Raising a lower bound a few operators at a time: 4 electrons in 4 orbitals of [CH₂=N···H···NO]⁻ with H1 1.14 Å from N2 and 1.46 Å from N6

The reacting complex [CH₂=N···H···NO]⁻, with H1 1.14 Å from N2 and 1.46 Å from N6, in a straight line. Bond lengths in Å: N2–C 1.25. We keep 4 electrons in 4 localized RHF/6-31G* orbitals, and freeze the other 28. Filled in the mean field: 1 = σ(H1–N2), 2 = π(N2–C). Empty: 3 = π*(N2–C), 4 = σ*(N2–H1–N6).

Let a_p and b_p remove an up and a down electron from orbital p, and E_pq = a_p†a_q + b_p†b_q. Then H = Σ h_pq E_pq + ½ Σ (pq|rs) (E_pq E_rs − δ_qr E_ps) is defined by these rounded integrals, with h_pq = h_qp and (pq|rs) = (qp|rs) = (rs|pq). Any others are set to zero. That can drop small repulsion integrals, apart from their mean field, which we add to h. With that and the rounding, this H is only a model of the active space. Energies are in millihartree.
h11 = −2087, h22 = −1583, h33 = −1321, h44 = −876, h14 = −223, h23 = −279
(11|11) = 746, (11|22) = 438, (11|33) = 476, (11|44) = 613, (22|22) = 490, (22|33) = 503, (22|44) = 350, (33|33) = 548, (33|44) = 377, (44|44) = 642
(12|12) = 23, (13|13) = 31, (14|14) = 142, (23|23) = 150, (24|24) = 8, (34|34) = 13
(11|14) = 71, (11|23) = 141, (22|14) = 81, (22|23) = 23, (33|14) = 102, (33|23) = 37, (44|14) = −39, (44|23) = 103
(12|13) = 25, (12|24) = 11, (12|34) = 14, (13|24) = 13, (13|34) = 18, (14|23) = 48, (24|34) = 10

E₀ is the lowest energy of this finite-basis H for 4 electrons with total spin 0. ⟨H⟩ is linear in the moments γ_pq = ⟨E_pq⟩ and Γ(pq|rs) = ⟨E_pq E_rs⟩ − δ_qr γ_ps, the spin-free one- and two-electron reduced density matrices (RDMs). As H is real, we can take the state to be real, with γ_pq = γ_qp and Γ(pq|rs) = Γ(rs|pq) = Γ(qp|sr). Minimizing ⟨H⟩ over all values of the moments that meet a chosen set of necessary conditions is a semidefinite program, and gives a lower bound (the variational 2-RDM method, or bootstrap).

Our operators are the excitations E_pq, the triplet excitations M_pq = √6 b_p†a_q, the singlet pairs S_pq = b_q a_p + b_p a_q, the triplet pairs T_pq = √6 a_q a_p, the hole pairs S† and T†, and c_p = √2 a_p and c†. The square roots only clear fractions. Averaging a state over all directions of its spin leaves γ and Γ unchanged, so we always do so, for trial states too. Then γ and Γ determine the averages of our operators' products. Normal ordering gives
⟨E_pq†E_rs⟩ = δ_pr γ_qs + Γ(qp|rs)

The N-representability conditions that we impose are:
- Sum rules, two for the number of electrons and one for the total spin: Σ γ_pp = 4, Σ_r Γ(pq|rr) = 3γ_pq and Σ_r Γ(pr|rq) = 0.
- Box bounds: 0 ≤ γ_pp ≤ 2, 0 ≤ Γ(pp|qq) ≤ 4, and any other γ is within ±1 and Γ within ±2.
- ⟨A†A⟩ ≥ 0 for each single operator A above.
- The square O†O has ⟨O†O⟩ ≥ 0 for every real combination O of the operators in a chosen basis, so that their moment matrix ⟨A†B⟩ is positive semidefinite. It has a block for each type of operator, and the constant 1 counts as type E. Complete blocks give the P (S, T), Q (S†, T†) and G (E, M) conditions.

This H is small enough to diagonalize, so we do that first. To make a trial state, we take the main kets of the exact lowest state, and optimize and round their amplitudes. This trial state, which we don't normalize, gives an upper bound. In its kets, pq creates the singlet pair a_p†b_q† + a_q†b_p†, and pp creates a_p†b_p†.
ψ = 200|11 22⟩ − 39|11 33⟩ − 14|22 44⟩ − 6|14 23⟩ − 4|22 33⟩ − 3|13 24⟩ + 3|33 44⟩ − |14 22⟩
Its energy is U ≈ −4441.798, and its correlation energy, counted from its first ket, is 44. The orbitals hold 1.99, 1.92, 0.08 and 0.01 electrons. By the gap we mean U minus the lower bound, and by a gain or loss a rise or fall of the lower bound. We also solve with complete blocks beforehand, and use that bound and E₀ to judge our progress and decide when to stop.

We start with these operators in the basis:
Complete blocks: M, S, S†, T†
The bound is then −4477.0.

At each step we look for single operators or small groups that would rule out the current minimizer, and shortlist them, mainly by cheap estimates that use ψ. We try each candidate by solving again, and keep the one that raises the bound most per operator. Those that we show or work through are picked afterwards: the winner, and a sample that favours large gains and violations. Choices are made before rounding, and ties or very near ties are broken arbitrarily. Gains, losses and computed bounds follow from the rounded gaps, so a very small gain or loss shows as zero. Moments, matrix entries, weights and other diagnostics are each rounded from unrounded values, so they can disagree in the last digits, or show as zero when small. Numbers are computed in floating point unless they are called proved. Proved bounds are rounded outwards, and the windows between them come from the printed numbers, as do percentages. By the minimizer we mean the optimal moments, taken near their analytic centre if they aren't unique.

The dual solution is a certificate: it writes ⟨H⟩ as the bound plus nonnegative terms, such as weighted squares. A term's slack is its value in ψ, so the slacks add up to the gap and show where the bound, or ψ, falls short. In a tight certificate, an operator's square can therefore have a large weight only if the operator nearly annihilates ψ. A certificate's split into squares isn't unique, so squares that we quote in different places can come from different splits. If a square averages to −v at the minimizer, forcing it up to zero should raise the bound by about kv²/2, where k is its stiffness. A new operator often gains more than that, since it allows other squares too. One extra solve gives the stiffness of every square: 1/k = gᵀ(∇²Φ)⁻¹g, where g is the gradient of that average with respect to the independent moments, and Φ = −μ Σ log det is the interior-point solver's barrier, summed over the blocks and scalar inequalities, at the central path's point with μ = gap/200.

Step 1. The gap is 35.2. We try 8 candidates, and show 4.
Terms with most slack, taking at most one from each block: the square of M12 + 0.99 M24 − 0.7 M13 − 0.56 M34 + … with weight 46 has 9; the square of T13† − 0.26 T12† − 0.17 T24† + 0.06 T34† with weight 87 has 6; the square of S44 + 0.15 S11 − 0.15 S14 − 0.1 S23 + … with weight 187 has 5.
(a) The minimizer has Γ(14|23) = −0.61 (−0.09 in ψ; coefficient 96 in ⟨H⟩, counting every term with this moment), γ22 = 1.92, γ33 = 0.08, γ44 = 0.05, Γ(14|32) = −0.01, Γ(14|41) = 0.00, Γ(23|23) = −0.39 and Γ(23|32) = 0.00. For O = E14 + 0.6 E23 + 0.4 E32,
⟨O†O⟩ = [γ44 + Γ(14|41)] + 0.36[γ33 + Γ(23|32)] + 0.16[γ22 + Γ(23|32)] + 1.2Γ(14|32) + 0.8Γ(14|23) + 0.48Γ(23|23) = 0.05 + 0.03 + 0.31 − 0.01 − 0.49 − 0.19 = −0.30, against 0.13 in ψ.
Adding E14, E23 and E32 would give the enlarged matrix the lowest eigenvalue −0.20, whose eigenvector's square has stiffness 1300, which suggests a gain of 26. They gain 24.3.
(b) The minimizer has γ11 = 1.95. For O = E23 + 0.3 E41,
⟨O†O⟩ = [γ33 + Γ(23|32)] + 0.09[γ11 + Γ(14|41)] + 0.6Γ(14|23) = 0.080 + 0.176 − 0.366 = −0.110, against 0.20 in ψ.
Adding E23 and E41 would give eigenvalue −0.10 and stiffness 650, so we expect 3.3. They gain 3.1.
(c) For O = E14 + 0.3 E32,
⟨O†O⟩ = [γ44 + Γ(14|41)] + 0.09[γ22 + Γ(23|32)] + 0.6Γ(14|23) = 0.050 + 0.173 − 0.366 = −0.143, against 0.13 in ψ.
Adding E14 and E32 would give eigenvalue −0.13 and stiffness 1500, so we expect 13. They gain 14.6.
Gains from other candidates: E14, E32 and E41 → 23.9.
We keep E14, E23 and E32. To see why E23 and E32 go together, note that E23|11 33⟩ = E32|11 22⟩. These kets have amplitudes −39 and 200 in ψ, so they cancel in E23 + 0.2 E32. Its square averages to 0.0041 in ψ, against 0.077 for E23 alone. The new certificate has E32 in the square of E14 + 0.39 E23 + 0.19 E32, with weight 191, and its cross terms with E32 supply 72 of the coefficient 96 of Γ(14|23) in ⟨H⟩.

Step 2. The gap is 10.91. We try 6 candidates, and show 5.
Slack in each block or other part of the certificate, leaving out any that rounds to zero: E 4.5, M 0.8, S 0.8, S† 2.8, T† 2.0.
Terms with most slack: the square of E14 + 0.39 E23 + 0.19 E32 with weight 191 has 4.5; the square of T13† + 0.46 T24† + 0.29 T12† + … with weight 47 has 1.8.
The minimizer has Γ(14|23) = −0.22 (−0.09 in ψ; coefficient 96 in ⟨H⟩). For A = E14, B = E23, C = E32 and D = E44,
⟨A†A⟩ = γ44 + Γ(14|41) = 0.0256
⟨A†B⟩ = Γ(14|32) = 0.04211, ⟨B†B⟩ = γ33 + Γ(23|32) = 0.0706
⟨A†C⟩ = Γ(14|23) = −0.2219, ⟨B†C⟩ = Γ(23|23) = −0.3677, ⟨C†C⟩ = γ22 + Γ(23|32) = 1.929
⟨A†D⟩ = Γ(14|44) = 0.0046, ⟨B†D⟩ = Γ(23|44) = 0.0041, ⟨C†D⟩ = Γ(23|44) = 0.004, ⟨D†D⟩ = γ44 + Γ(44|44) = 0.048
So O = A + 0.7B + 0.25C − 0.2D has ⟨O†O⟩ = −0.0014, against 0.029 in ψ.
Adding E44 would give eigenvalue −0.00094 and stiffness 77000, so we expect 0.03. It gains 0.12.
Other candidates:
add | lowest eigenvector of the enlarged matrix | eigenvalue −v | eigenvector's square in ψ | k | kv²/2 | gain
1 | E14 − 0.1 E23 + 0.09 E32 + 0.04 | −0.0013 | 0.018 | 43000 | 0.04 | 0.13
E11 | E14 + 0.1 E32 − 0.07 E23 + 0.02 E11 | −0.0015 | 0.019 | 46000 | 0.05 | 0.15
E22 | E14 − 0.1 E23 + 0.09 E32 + 0.017 E22 | −0.0010 | 0.018 | 40000 | 0.02 | 0.09
E41 | 0.7 E14 + 0.7 E23 + 0.2 E32 + 0.1 E41 | −0.043 | 0.012 | 7900 | 7.3 | 6.76
We keep E41, which moves an electron from σ(H1–N2) to σ*(N2–H1–N6). Note that E14|22 44⟩ = E41|11 22⟩. These kets have amplitudes −14 and 200 in ψ, so they cancel in E14 + 0.07 E41. Its square averages to 0.0040 in ψ, against 0.014 for E14 alone. The new certificate has E41 in the square of E14 + 0.45 E23 + 0.14 E32 + 0.1 E41, with weight 242, and its cross terms with E41 supply 50 of the coefficient 142 of Γ(14|14) in ⟨H⟩.

Step 3. The gap is 4.15. We try 10 candidates, and show 7.
The minimizer has Γ(14|14) = −0.165 (−0.139 in ψ; coefficient 142 in ⟨H⟩) and γ14 = −0.037 (−0.009 in ψ; coefficient −446 in ⟨H⟩). For A = E14, B = E23, C = E41 and D = 1,
⟨A†A⟩ = γ44 + Γ(14|41) = 0.0181
⟨A†B⟩ = Γ(14|32) = 0.0263, ⟨B†B⟩ = γ33 + Γ(23|32) = 0.082
⟨A†C⟩ = Γ(14|14) = −0.1648, ⟨B†C⟩ = Γ(14|23) = −0.094, ⟨C†C⟩ = γ11 + Γ(14|41) = 1.98
⟨A†D⟩ = γ14 = −0.037, ⟨B†D⟩ = γ23 = 0.011, ⟨C†D⟩ = γ14 = −0.04, ⟨D†D⟩ = 1
So O = A − 0.2B + 0.07C + 0.04D has ⟨O†O⟩ = −0.0016, against 0.0012 in ψ.
Adding the constant would give eigenvalue −0.0017 and stiffness 100000, so we expect 0.14. It gains 0.25.
Other candidates:
add | eigenvector | −v | in ψ | k | kv²/2 | gain
E11 | E14 − 0.3 E23 + 0.07 E41 + 0.021 E11 + … | −0.0018 | 0.0014 | 99000 | 0.16 | 0.25
E12, E21, E43 | 0.9 E12 + 0.4 E43 − 0.1 E21 | −0.010 | 0.0074 | 17000 | 0.85 | 0.78
E12, E43 | 0.9 E12 + 0.4 E43 | −0.0090 | 0.0079 | 19000 | 0.77 | 0.68
E21, E34 | 0.9 E34 + 0.4 E21 | −0.0088 | 0.0072 | 19000 | 0.74 | 0.67
E22 | 0.9 E14 − 0.4 E23 + 0.06 E41 + 0.017 E22 + … | −0.0011 | 0.0010 | 120000 | 0.07 | 0.14
E33 | E14 + 0.1 E33 + 0.09 E41 + 0.08 E23 + … | −0.0025 | 0.0029 | 29000 | 0.09 | 0.26
We keep E12 and E43. Since E43 takes an electron from the nearly empty π*(N2–C), it nearly annihilates ψ, and its square averages to only 0.077 there. The new certificate has E43 in the square of E12 + 0.39 E43, with weight 127.

Step 4. The gap is 3.47. We try 14 candidates, and show 7.
Slack by part: E 1.26, M 1.20, S 0.48, S† 0.23, T† 0.30.
Terms with most slack: the square of E12 + 0.39 E43 with weight 127 has 1.0; the square of M13 − 0.42 M12 + 0.29 M24 − 0.22 M43 + … with weight 44 has 0.6.
The minimizer has Γ(12|34) = −0.030 (−0.023 in ψ; coefficient 28 in ⟨H⟩) and Γ(34|43) = −0.005 (0.001 in ψ; coefficient 13 in ⟨H⟩). For A = E12, B = E34, C = E21 and D = E43,
⟨A†A⟩ = γ22 + Γ(12|21) = 0.0115
⟨A†B⟩ = Γ(12|43) = −0.0008, ⟨B†B⟩ = γ44 + Γ(34|43) = 0.0114
⟨A†C⟩ = Γ(12|12) = 0.0086, ⟨B†C⟩ = Γ(12|34) = −0.0297, ⟨C†C⟩ = γ11 + Γ(12|21) = 0.077
⟨A†D⟩ = Γ(12|34) = −0.0297, ⟨B†D⟩ = Γ(34|34) = 0.0038, ⟨C†D⟩ = Γ(12|43) = −0.001, ⟨D†D⟩ = γ33 + Γ(34|43) = 0.077
So O = A − 0.9B − 0.4C + 0.4D has ⟨O†O⟩ = −0.0076, against 0.011 in ψ.
Adding E21 and E34 would give eigenvalue −0.0037 and stiffness 21000, so we expect 0.14. They gain 0.25, and separately they gain 0.10 and 0.01.
Other candidates:
add | eigenvector | −v | in ψ | k | kv²/2 | gain
1 | 0.9 E14 − 0.4 E23 + 0.06 E41 + 0.05 + … | −0.0024 | 0.0019 | 60000 | 0.17 | 0.31
E11 | 0.9 E14 − 0.4 E23 + 0.06 E41 + 0.024 E11 + … | −0.0024 | 0.0019 | 60000 | 0.17 | 0.32
E13 | 0.8 E12 − 0.6 E13 + 0.4 E43 | −0.0029 | 0.0061 | 49000 | 0.21 | 0.20
E21, E24, E34 | 0.7 E34 − 0.5 E12 + 0.4 E24 + 0.4 E21 + … | −0.0056 | 0.0048 | 27000 | 0.42 | 0.53
E33 | E14 + 0.2 E33 + 0.08 E41 + 0.07 E23 + … | −0.0047 | 0.0047 | 13000 | 0.14 | 0.36
E42 | 0.9 E12 + 0.4 E43 − 0.018 E42 | −0.00058 | 0.0072 | 300000 | 0.05 | 0.07
We keep E33, which counts the electrons in π*(N2–C).

Step 5. The gap is 3.11. We try 14 candidates.
As a check, we then solve for each operator not yet in block E, with these gains: the constant → 0.27; E11 → 0.28; E13 → 0.07; E21 → 0.08; E22 → 0.28; E24 → 0.02; E31 → 0.00; E34 → 0.00; E42 → 0.09; E44 → 0.14.
The best of these is also the best of our candidates. We keep E11, which counts the electrons in σ(H1–N2). The new certificate has E11 in the square of E14 + 0.08 E41 + 0.06 E32 + 0.01 E11 + …, with weight 336.

Step 6. The gap is 2.828. We try 12 candidates, and show 7.
add | eigenvector | −v | in ψ | k | kv²/2 | gain
1 | 0.9 E23 + 0.2 E11 + 0.2 E32 − 0.4 + … | −0.0018 | 0.0015 | 74000 | 0.12 | 0.148
E13 | 0.8 E12 − 0.6 E13 + 0.3 E43 | −0.0027 | 0.0054 | 27000 | 0.10 | 0.115
E21, E24, E34 | 0.7 E34 − 0.4 E12 + 0.4 E24 + 0.3 E21 + … | −0.0053 | 0.0046 | 25000 | 0.35 | 0.444
E22 | 0.9 E23 − 0.3 E22 + 0.3 E11 − 0.2 E33 + … | −0.0028 | 0.0024 | 47000 | 0.18 | 0.188
E24 | 0.9 E12 + 0.4 E43 + 0.2 E24 | −0.00023 | 0.0069 | 400000 | 0.011 | 0.022
E42 | 0.9 E12 + 0.4 E43 − 0.01 E42 | −0.00019 | 0.0072 | 580000 | 0.010 | 0.020
E44 | 0.9 E23 + 0.3 E14 − 0.2 E44 + 0.2 E32 + … | −0.0017 | 0.0019 | 42000 | 0.061 | 0.154
We keep E22, which counts the electrons in π(N2–C). The sum E22 + E33 counts the electrons in π(N2–C) and π*(N2–C) together, and that number fluctuates much less than its parts: its variance is 0.0015 in ψ, against 0.14 for E22 alone. The new certificate has E22 in the square of E23 + 0.24 E14 + 0.21 E32 − 0.17 E22 − 0.14 E33 + …, with weight 111.

Step 7. The gap is 2.640. We try 8 candidates, and show 5.
(a) The minimizer has Γ(12|34) = −0.032 (−0.023 in ψ; coefficient 28 in ⟨H⟩). For A = E12, B = E43 and C = E21,
⟨A†A⟩ = γ22 + Γ(12|21) = 0.0132
⟨A†B⟩ = Γ(12|34) = −0.0319, ⟨B†B⟩ = γ33 + Γ(34|43) = 0.077
⟨A†C⟩ = Γ(12|12) = 0.0113, ⟨B†C⟩ = Γ(12|43) = −0.001, ⟨C†C⟩ = γ11 + Γ(12|21) = 0.08
So O = A + 0.4B − 0.1C has ⟨O†O⟩ = −0.0014, against 0.0076 in ψ.
Adding E21 would give eigenvalue −0.0012 and stiffness 210000, so we expect 0.15. It gains 0.121.
(b) The minimizer has γ33 = 0.0790 (0.0765 in ψ) and Γ(22|33) = 0.0015 (0.0041 in ψ). For A = E22, B = E33 and C = 1,
⟨A†A⟩ = γ22 + Γ(22|22) = 3.8394
⟨A†B⟩ = Γ(22|33) = 0.0015, ⟨B†B⟩ = γ33 + Γ(33|33) = 0.1560
⟨A†C⟩ = γ22 = 1.92105, ⟨B†C⟩ = γ33 = 0.07895, ⟨C†C⟩ = 1
So O = A + B − 2C has ⟨O†O⟩ = −0.0016, against 0.0015 in ψ.
Adding the constant would give eigenvalue −0.0010 and stiffness 520000, so we expect 0.26. It gains 0.337.
Gains from other candidates: E21 and E34 → 0.306; E42 → 0.018; E44 → 0.337.
We keep the constant.

With 10 operators added, the bound is −4444.101 and the gap is 2.303. We stop here, because little is left to gain in this way.

To judge what completing one block would gain, we can add up kv²/2 over the negative eigenvectors that it would have at the last minimizer:
block | lowest eigenvalue | Σ kv²/2 | gain
E | −0.0085 | 0.58 | 0.450
T | 0 | 0 | 0.000
Completing every block, which gives all of P, Q and G, would leave a gap of 1.853. Adding the T1 and T2 conditions as well, ⟨O†O + OO†⟩ ≥ 0 for every cubic O, would leave 0.224.

To see which of the first 6 choices still matter, we take each out of the final basis in turn:
operators | gain when added | loss if removed now
E14, E23, E32 | 24.3 | 32.9
E41 | 6.76 | 7.65
E12, E43 | 0.68 | 0.90
E33 | 0.36 | 0.392
E11 | 0.28 | 0.252
E22 | 0.188 | 0.377

The sum-of-squares certificate for the conditions that we chose, rounded to rational numbers and verified in exact arithmetic, proves E₀ ≥ −4444.101. These are some of its main squares:
weight | operator | slack
395 | E14 + 0.32 E33 + 0.29 E22 − 0.7 + … | 0.26
183 | S11† + 0.16 S14† + 0.07 S44† + 0.07 S23† + … | 0.14
152 | E23 − 0.53 E22 − 0.51 E33 + 0.88 + … | 0.22
42 | M23 + 0.24 M14 − 0.22 M44 − 0.21 M11 + … | 0.06
22 | S33 + 0.34 S14 + 0.2 S22 + 0.18 S23 + … | 0.03
14 | S22† + 0.25 S14† + 0.2 S33† + 0.13 S23† + … | 0.01
The sum E22 + E33 counts the electrons in π(N2–C) and π*(N2–C) together, and that number fluctuates much less than its parts: its variance is 0.0015 in ψ, against 0.14 for E33 alone.

With the trial state, we have proved −4444.101 ≤ E₀ ≤ −4441.798, a window of 2.303, or 5.2% of ψ's correlation energy. Our earlier diagonalization gave E₀ ≈ −4442.022, so the lower bound is off by 2.079 and the upper by 0.224.